A sum of squares for the XY model in a field on an infinite chain with second-neighbour bonds

Each site has a spin ½ with Pauli matrices X, Y, Z, and a string is a product of these. H is the sum of h over all shifts of the site numbers. Enclose the ground-state energy per site, e₀, for
  (a) h = −4X₁X₂ − 4X₁X₃ − Y₁Y₂ − Y₁Y₃ − 2Z₁
  (b) h = 2X₁X₂ + 2X₁X₃ + 4Y₁Y₂ + 2Y₁Y₃ − 5Z₁
  (c) h = X₁X₂ + X₁X₃ + Y₁Y₂ + Y₁Y₃ − 2Z₁

Bounds are rounded outwards (lower ones down, upper ones up). Unless stated otherwise, percentages come from the rounded numbers as printed.

(a) Giving each term its own lowest eigenvalue, e₀ ≥ −12. The aim is to write the energy as a constant plus squares A†A, whose means cannot be negative. H is unchanged by shifts. Average the ground state over them, and write ≃ between operators that then have equal means. In A†A, two strings with real coefficients leave a cross term only if they commute, and a relative factor i reverses that. Take
  A₁ = 4X₁Y₂ + Y₁X₃ − 4Y₂X₃ + Z₁Y₂X₃
    A₁² = 34 − 32X₁X₃ − 8Y₁Y₂ − 8Z₁
  A₂ = 4X₁X₃ − 4X₂X₃ − iY₂X₃ + iZ₂X₃Y₄
    A₂†A₂ = 34 − 32X₁X₂ − 8Z₂ − 8Y₂Y₄ ≃ 34 − 32X₁X₂ − 8Z₁ − 8Y₁Y₃
Let W = A₁² + A₂†A₂, and compare it with the energy term by term:
operator | coefficient in W | in 8h
X₁X₂ | −32 | −32
X₁X₃ | −32 | −32
Y₁Y₂ | −8 | −8
Y₁Y₃ | −8 | −8
Z₁ | −8 − 8 = −16 | −16
1 | 34 + 34 = 68 | 0
So 8h ≃ W − 68. As ⟨W⟩ ≥ 0, e₀ ≥ −17/2 = −8.5.

For an upper bound, take these blocks side by side (unnormalized, with Z = 1 on ↑), repeated every two sites:
  7|↑⟩ + 6|↓⟩ on site 1, with ⟨X₁⟩ = 84/85, ⟨Y₁⟩ = 0, ⟨Z₁⟩ = 13/85
  7|↑⟩ + 6|↓⟩ on site 2, with ⟨X₂⟩ = 84/85, ⟨Y₂⟩ = 0, ⟨Z₂⟩ = 13/85
A term's mean is the product of its parts' means in the blocks. The terms of h and of its shift by 1 give e₀ ≤ [−4·(84/85)·(84/85) − 4·(84/85)·(84/85) − 2·(13/85) − 4·(84/85)·(84/85) − 4·(84/85)·(84/85) − 2·(13/85)]/2 ≤ −8.1187.

Hence −8.5 ≤ e₀ ≤ −8.1187, a gap of 4.7% of the trial energy's depth below the spectrum's mean (at 0). A ring of 12 sites gives −8.165 (uncertified). Of the unrounded lower bound's slack in that ring, in shares rounded to add up, the squares in turn hold 50%, 50%.

(b) Term by term, e₀ ≥ −15. Average as before. Take
  A₁ = 2 + X₁X₂ + 2X₁X₃ − 2Z₁ + 2iX₁Y₂ + 2iX₁Y₃
    A₁†A₁ = 21 + 4X₁X₂ + 8X₁X₃ − 8Z₁ + 4X₂X₃ − 4Z₂ − 8Z₃ + 8Y₁Y₂ + 8Y₁Y₃ + 8Y₂Y₃ ≃ 21 + 8X₁X₂ + 8X₁X₃ − 20Z₁ + 16Y₁Y₂ + 8Y₁Y₃
Let W = A₁†A₁:
operator | in W | in 4h
X₁X₂ | 8 | 8
X₁X₃ | 8 | 8
Y₁Y₂ | 16 | 16
Y₁Y₃ | 8 | 8
Z₁ | −20 | −20
1 | 21 | 0
So 4h ≃ W − 21. Thus e₀ ≥ −21/4 = −5.25.

For an upper bound, take the state, repeated every two sites:
  7|↑↑⟩ + |↓↓⟩ on sites 2 and 3, with ⟨X₂⟩ = ⟨Y₂⟩ = ⟨X₃⟩ = ⟨Y₃⟩ = 0, ⟨Z₂⟩ = ⟨Z₃⟩ = 24/25, ⟨X₂X₃⟩ = 7/25, ⟨Y₂Y₃⟩ = −7/25
The terms of h and of its shift by 1 give e₀ ≤ [−5·(24/25) + 2·(7/25) + 4·(−7/25) − 5·(24/25)]/2 = −5.08.

Hence −5.25 ≤ e₀ ≤ −5.08, a gap of 3.3% of the trial energy's depth below the spectrum's mean (at 0). A ring of 12 sites gives −5.210.

(c) Term by term, e₀ ≥ −6. Average as before. Take
  A₁ = 2Y₁Y₂ + Y₁Y₃ + Y₂Y₃ + iY₁X₂ + iX₂Y₃
    A₁†A₁ = 8 + 4Y₂Y₃ + 6Y₁Y₃ + 6Z₂ + 6Y₁Z₂Y₃ + 2Y₁Y₂ ≃ 8 + 6Y₁Y₂ + 6Y₁Y₃ + 6Z₁ + 6Y₁Z₂Y₃
  A₂ = 6 + 3X₁X₂ + 6X₁X₃ − 5Z₁ + 3iX₁Y₂ + 6iX₁Y₃ + iZ₁X₂Y₃
    A₂†A₂ = 152 + 36X₁X₂ + 72X₁X₃ − 60Z₁ + 36X₂X₃ − 18Z₂ + 66Y₁Y₃ − 72Z₃ + 30Y₁Y₂ + 36Y₂Y₃ − 6Y₁Z₂Y₃ ≃ 152 + 72X₁X₂ + 72X₁X₃ − 150Z₁ + 66Y₁Y₃ + 66Y₁Y₂ − 6Y₁Z₂Y₃
Let W = A₁†A₁ + A₂†A₂:
operator | in W | in 72h
X₁X₂ | 72 | 72
X₁X₃ | 72 | 72
Y₁Y₂ | 6 + 66 = 72 | 72
Y₁Y₃ | 6 + 66 = 72 | 72
Z₁ | 6 − 150 = −144 | −144
Y₁Z₂Y₃ | 6 − 6 = 0 | 0
1 | 8 + 152 = 160 | 0
So 72h ≃ W − 160. Thus e₀ ≥ −20/9 ≥ −2.2223.

For an upper bound, take the state with Z₁ = Z₂ = 1, repeated every two sites. Only products of the fixed strings have nonzero means, so ⟨X₁X₂⟩ = ⟨X₁X₃⟩ = ⟨Y₁Y₂⟩ = ⟨Y₁Y₃⟩ = ⟨X₂X₃⟩ = ⟨X₂X₄⟩ = ⟨Y₂Y₃⟩ = ⟨Y₂Y₄⟩ = 0. The terms of h and of its shift by 1 give e₀ ≤ [−2 − 2]/2 = −2.

Hence −2.2223 ≤ e₀ ≤ −2, a gap of 11% of the trial energy's depth below the spectrum's mean (at 0). A ring of 12 sites gives −2.000. The squares hold 58%, 42%, in one of the ring's degenerate ground states.